Temple and Schur bounds for Cu₄ as a centred triangle

All 4 sites are Cu²⁺ (s = 1/2). H = Σ J Sᵢ·Sⱼ over 6 bonds (model values, cm⁻¹):
J = 70 on 1–4
J = 60 on 1–2, 1–3
J = −24 on 2–3
J = −20 on 2–4, 3–4
Bound E(S), the lowest energy of total spin S, and find the ground state's spin.

Bounds are rounded outwards (lower ones down, upper ones up), and the squared elements w and the terms of Schur's sum are rounded up. Errors and differences come from the printed numbers.

With S(…) summing spins, H is H₀ = −24 S₂·S₃ − 20 S(2,3)·S₄ + 60 S₁·S(2,3,4) plus V = 10 S₁·S₄. If S(2,3) and S(2,3,4) have spins a and b, H₀ has Kambe's levels ε = −2 a(a+1) − 40 b(b+1) + 30 S(S+1) + 3. Also 10 S₁·S₄ ≥ −10×(1/2)×(1/2 + 1) = −7.5.

By Weyl, a sector's nth level is at least its nth ε − 7.5; ρ is this bound for n = 2. Its first Kambe state has ⟨H⟩ = η ≥ E, where each bond of V adds J × projection factors × the dot product of the groups it joins. V's squared elements w to other states follow from 6j symbols, and only nonzero ones are listed. Temple gives E ≥ η − Σw/(ρ − η) if η < ρ. The Schur complement gives E ≥ L if L < ρ and Σ w/(ε − 7.5 − L) ≤ η − L.

S = 1, 3 multiplets: (a, b) = (1, 3/2) at ε = −91, (1, 1/2) at 29, (0, 1/2) at 33.
  η = −91 + 10×(1/3)×(−5/4) = −571/6, between −95.1667 and −95.1666, and ρ = 21.5.
  To (1, 1/2) at 29: w = 10²×2/9 < 22.23
  Temple: E ≥ −95.1667 − 22.23/116.6666 ≥ −95.358.
  Schur: L = −95.357 works, as 22.23/116.857 ≤ 0.1903 ≤ 0.1903.

S = 0, 2 multiplets: (a, b) = (1, 1/2) at ε = −31, (0, 1/2) at −27.
  η = −31 + 10×(−1/3)×(−3/4) = −28.5, and ρ = −34.5.
  Every w vanishes, so η is a level, but only E ≥ ρ follows.

Diagonalization certifies −95.346585 ≤ E(1) ≤ −95.346584. Errors from that upper end, relative to η − E ≈ −95.1666 + 95.346584 = 0.179984, with Schur and Ritz keeping the lowest Kambe states exactly:
  Weyl: ≥ −98.5 (1752%)
  Temple: ≥ −95.358 (6.3%)
  1 state: ≥ −95.357 (5.8%), ≤ −95.1666 (100%)
  2 states: ≥ −95.346585 (<0.01%), ≤ −95.346584 (<0.01%)

For other spins Weyl gives E(2) ≥ 21.5 from (1, 3/2). So S = 1 is lowest, by between −34.5 + 95.346584 = 60.846584 and −28.5 + 95.346585 = 66.846585 cm⁻¹.